Two-electron density-matrix bounds for mercaptoketene (HSCHCO) with C1–O at 1.4 Å, (8e, 8o)

The model geometry is C1, with these bond lengths in Å: C1–O 1.16; C1–C2 1.32; C2–S 1.77; C2–H1 1.08; S–H2 1.35. Angles: O–C1–C2 180°, S–C2–C1 116°, H1–C2–C1 121°, H2–S–C2 99°. Dihedrals: H2–S–C2–C1 −97°, H1–C2–S–H2 89°. From there C1–O is set to 1.4 Å, the pieces moving rigidly. H is the Coulomb Hamiltonian of 8 electrons in the 8 natural orbitals of a singlet CASSCF/def2-SVP solution, with 15 inner orbitals kept full. This finite model is defined by its integrals in double precision, and its lower bounds say nothing about the continuum.

Orbitals (main atomic weights):
1: σ(S–H2); S 3p 54%, H2 1s 40%
2: σ(C1–O); O 2p 61%, C1 2p 23%
3: π(C1–C2); C2 2p 54%, C1 2p 42%
4: π(C1–O); O 2p 68%, C1 2p 31%
5: π*(C1–O); C1 2p 61%, O 2p 31%
6: π*(C1–C2); C1 2p 52%, C2 2p 40%
7: σ*(C1–O); O 2p 34%, C1 2s 29%, C1 2p 23%
8: σ*(S–H2); H2 1s 49%, S 3p 38%

The determinant Φ with occupations |22220000⟩ lies at −548.9077 hartree. E is H's lowest singlet eigenvalue, in millihartree (mEh) from there, and −E will be called the correlation energy. How closely does each positivity condition bound E, and what does it forbid?

Energy bounds are rounded outwards (lower ones down, upper ones up). The gaps and percentages that follow come from the printed numbers, and are rounded down where marked ≥.

⟨H⟩ is linear in the one- and two-electron density matrices (the moments), so its minimum under conditions that every state obeys is a lower bound, here certified in interval arithmetic. The minimizing moments are called the optimum. With annihilators a, occupations n = a†a and their total N, ⟨B†B⟩ ≥ 0 for any linear combination B of monomials aa (D), a†a† (Q) or a†a (G). For aaa (T1) or a†aa (T2), the three-electron terms cancel in ⟨B†B + BB†⟩ ≥ 0. The moments are spin-invariant, and obey the sum rules ⟨X(N − 8)⟩ = ⟨XS_z⟩ = 0 for X = 1 or a†a. So the 8 electrons form 10 singlet and 18 triplet pairs, as do the 8 holes. The 1,108 distinct moments fill blocks of these sizes.
operators | size
D, Q, spin 0 | 36
D, Q, spin 1 | 28
G, spin 0 | 64
G, spin 1 | 64
T1, spin 1/2 | 168
T1, spin 3/2 | 56
T2, spin 1/2 | 512
T2, spin 3/2 | 224

H couples Φ by V = 185 mEh to a function with occupations |22202000⟩ that lies Δ = 726 above it, so those two alone reach about Δ/2 − √(V² + Δ²/4) = −44. Full CI (1,764 singlet functions) gives a state Ψ with the leading weights |22220000⟩ 0.888, |22202000⟩ 0.034, |22020200⟩ 0.030, |21211010⟩ 0.020, |02220002⟩ 0.0087, |20220020⟩ 0.0082 and occupations 1.978, 1.956, 1.930, 1.902, 0.098, 0.069, 0.044, 0.022. Ψ proves E ≤ −142.902 and is numerically exact, so a lower bound's gap to that is its own slack. Among cheaper upper bounds, CISD (153 functions) gives −131.6, CISDT (569 functions) gives −132.5 and CISDTQ (1,195 functions) gives −142.53.

In the ladder, Pauli caps each spin orbital at one electron. An eigenvalue is the least value of a condition's mean square over B with coefficients of norm 1, and the last column has those below −10⁻⁵ of the next two conditions, at each optimum.
conditions | E ≥ | gap | gap over −E | seconds | eigenvalues
D | −5279 | 5136.098 | 3594% | 0.5 | Q −3.0, G −12
D+Pauli | −3873 | 3730.098 | 2610% | 0.5 | Q −1.0, G −6.0
DQ | −980 | 837.098 | 586% | 0.6 | G −3.0, T1 −0.50
DG | −154.53 | 11.628 | 8.1% | 0.7 | Q −0.038, T1 −0.038
DQG | −151.59 | 8.688 | 6.1% | 0.9 | T1 −0.0096, T2 −0.013
DQG+T1 | −145.75 | 2.848 | 2.0% | 1.7 | T2 −0.0044
DQG+T2 | −143.518 | 0.616 | 0.43% | 18 | –
DQG+T1+T2 | −143.518 | 0.616 | 0.43% | 19 | –

D alone lets orbital 1 [σ(S–H2)] hold 3.98 electrons, and Pauli closes 27% of the D gap.

The D+Pauli optimum violates Q, for example on orbital 1 [σ(S–H2)]. For B = a†₁↑a†₁↓, B†B = (1−n₁↑)(1−n₁↓) = 1 − n₁↑ − n₁↓ + n₁↑n₁↓ has the mean 0.010 in Ψ, but −0.994 in that optimum. In all, Q closes 78% of the D+Pauli gap. Imposing this inequality alone gives E ≥ −3244, or 22% of the gain from Q.

The DQ optimum violates G, for example on orbitals 1 [σ(S–H2)], 2 [σ(C1–O)] and 7 [σ*(C1–O)]. Take B₁ = a†₁↑a₇↑ and B₂ = a†₁↑a₂↑.
rounded mean of | Ψ | DQ
B₁†B₁ = (1−n₁↑)n₇↑ = n₇↑ − n₁↑n₇↑ | 0.000 | −0.123
B₂†B₂ = (1−n₁↑)n₂↑ = n₂↑ − n₁↑n₂↑ | 0.011 | −0.177
B₁†B₂ = (1 − n₁↑)a†₇↑a₂↑ | 0.000 | 0.645
The last column's −0.177 for B₂ is already impossible, and the cross term makes it worse. For B = B₁ − B₂, ⟨B†B⟩ = −0.123 − 0.177 − 2×0.645 = −1.590, against 0.011 in Ψ. In all, G closes 99% of the DQ gap. Imposing this 2×2 block alone gains next to nothing. All of G on these 3 orbitals gains next to nothing.

The DG optimum violates Q, for example on orbitals 4 [π(C1–O)] and 5 [π*(C1–O)]. Take B₁ = a†₅↑a†₅↓ and B₂ = a†₄↑a†₄↓.
rounded mean of | Ψ | DG
B₁†B₁ = (1−n₅↑)(1−n₅↓) = 1 − n₅↑ − n₅↓ + n₅↑n₅↓ | 0.940 | 0.939
B₂†B₂ = (1−n₄↑)(1−n₄↓) = 1 − n₄↑ − n₄↓ + n₄↑n₄↓ | 0.038 | 0.032
B₁†B₂ = a₅↓a₅↑a†₄↑a†₄↓ = a†₄↑a†₄↓a₅↓a₅↑ | −0.185 | −0.193
In the last column the cross term's size exceeds the Cauchy–Schwarz limit √(0.939×0.032) = 0.173. For B = B₁ + 4B₂, ⟨B†B⟩ = 0.939 + 16×0.032 − 8×0.193 = −0.093, against 0.068 in Ψ. In all, Q closes 25% of the DG gap. Imposing this 2×2 block alone gives E ≥ −154.30, or 7.8% of the gain from Q. All of Q on these 2 orbitals gives E ≥ −154.22, or 11% of that gain.

The DQG optimum violates T1, for example on orbitals 3 [π(C1–C2)], 4 [π(C1–O)], 5 [π*(C1–O)] and 6 [π*(C1–C2)]. Take B₁ = a₆↓a₆↑a₄↑ and B₂ = a₆↑a₅↓a₃↑ (braces are anticommutators).
rounded mean of | Ψ | DQG
{B₁†, B₁} = n₄↑n₆↑n₆↓ + (1−n₄↑)(1−n₆↑)(1−n₆↓) = 1 − n₄↑ − n₆↑ − n₆↓ + n₄↑n₆↑ + n₄↑n₆↓ + n₆↑n₆↓ | 0.078 | 0.080
{B₂†, B₂} = n₃↑n₅↓n₆↑ + (1−n₃↑)(1−n₅↓)(1−n₆↑) | 0.002 | −0.001
{B₁†, B₂} = −[n₆↑ + (1−n₆↑)]a†₄↑a†₆↓a₅↓a₃↑ = −a†₄↑a†₆↓a₅↓a₃↑ | 0.008 | 0.017
The last column's −0.001 for B₂ is already impossible, and the cross term makes it worse. For B = B₁ − 3B₂, ⟨B†B + BB†⟩ = 0.080 − 9×0.001 − 6×0.017 = −0.031, against 0.048 in Ψ. In all, T1 closes 67% of the DQG gap. Imposing this 2×2 block alone gives E ≥ −151.46, or 2.2% of the gain from T1. All of T1 on these 4 orbitals gives E ≥ −151.08, or 8.7% of that gain.

The DQG optimum violates T2, for example on orbitals 3 [π(C1–C2)], 4 [π(C1–O)] and 6 [π*(C1–C2)]. For B = a†₄↓a₆↑a₃↑, {B†, B} = n₃↑(1−n₄↓)n₆↑ + (1−n₃↑)n₄↓(1−n₆↑) = n₄↓ − n₃↑n₄↓ + n₃↑n₆↑ − n₄↓n₆↑ has the mean 0.001 in Ψ, but −0.003 in that optimum. In all, T2 closes 93% of the DQG gap. Imposing this inequality alone gives E ≥ −151.53, or 0.7% of the gain from T2. All of T2 on these 3 orbitals gives E ≥ −151.45, or 1.7% of that gain.

The DQG+T1 optimum violates T2, for example on orbitals 2 [σ(C1–O)], 3 [π(C1–C2)], 4 [π(C1–O)], 6 [π*(C1–C2)] and 7 [σ*(C1–O)]. Take B₁ = a†₃↓a₆↑a₂↑, B₂ = a†₄↓a₇↑a₄↑ and B₃ = a†₂↓a₇↑a₂↑, with {B₁†, B₂} = 0.
rounded mean of | Ψ | DQG+T1
{B₁†, B₁} = n₂↑(1−n₃↓)n₆↑ + (1−n₂↑)n₃↓(1−n₆↑) = n₃↓ − n₂↑n₃↓ + n₂↑n₆↑ − n₃↓n₆↑ | 0.05267 | 0.05477
{B₂†, B₂} = n₄↑(1−n₄↓)n₇↑ + (1−n₄↑)n₄↓(1−n₇↑) | 0.01439 | 0.01580
{B₃†, B₃} = n₂↑(1−n₂↓)n₇↑ + (1−n₂↑)n₂↓(1−n₇↑) | 0.00326 | 0.00345
{B₁†, B₃} = −[n₂↑ + (1−n₂↑)]a†₂↓a†₆↑a₇↑a₃↓ = −a†₂↓a†₆↑a₇↑a₃↓ | 0.00627 | 0.00776
{B₂†, B₃} = [n₇↑ + (1−n₇↑)]a†₂↓a†₄↑a₄↓a₂↑ = a†₂↓a†₄↑a₄↓a₂↑ | −0.00576 | −0.00654
For B = B₁ − 2B₂ − 6B₃, the last column gives ⟨B†B + BB†⟩ = 0.05477 + 4×0.01580 + 36×0.00345 − 12×0.00776 − 24×0.00654 = −0.00791, against 0.01411 in Ψ. In all, T2 closes 78% of the DQG+T1 gap. Imposing this 3×3 block alone gives E ≥ −145.66, or 4.0% of the gain from T2. All of T2 on these 5 orbitals gives E ≥ −145.64, or 4.9% of that gain.

The optima's moments, here and above, are uncertified. In this selection, n with no arrow counts both spins, and S is an orbital's spin.
rounded mean of | Ψ | DQG+T1+T2 | DQG+T1 | DQG | DQ
n₁ | 1.978 | 1.978 | 1.978 | 1.978 | 1.000
n₂ | 1.956 | 1.954 | 1.952 | 1.950 | 1.000
n₃ | 1.930 | 1.930 | 1.928 | 1.921 | 1.000
n₄ | 1.902 | 1.902 | 1.899 | 1.891 | 1.000
n₅ | 0.098 | 0.098 | 0.102 | 0.109 | 1.000
n₆ | 0.069 | 0.070 | 0.071 | 0.078 | 1.000
n₇ | 0.044 | 0.046 | 0.047 | 0.050 | 1.000
n₈ | 0.022 | 0.022 | 0.022 | 0.023 | 1.000
a†₅↑a†₅↓a₄↓a₄↑ | −0.185 | −0.185 | −0.188 | −0.189 | −0.007
a†₆↑a†₆↓a₃↓a₃↑ | −0.176 | −0.177 | −0.177 | −0.182 | −0.001
a†₈↑a†₈↓a₁↓a₁↑ | −0.098 | −0.098 | −0.098 | −0.100 | 0.000
S₂·S₇ | −0.012 | −0.012 | −0.014 | −0.014 | 0.003
S₄·S₅ | −0.012 | −0.011 | −0.012 | −0.010 | 0.518

So −143.518 ≤ E ≤ −142.902. CISD provably holds at least 131.6/151.59 ≥ 86.8% of the correlation energy by DQG, and 131.6/143.518 ≥ 91.6% by DQG+T1+T2.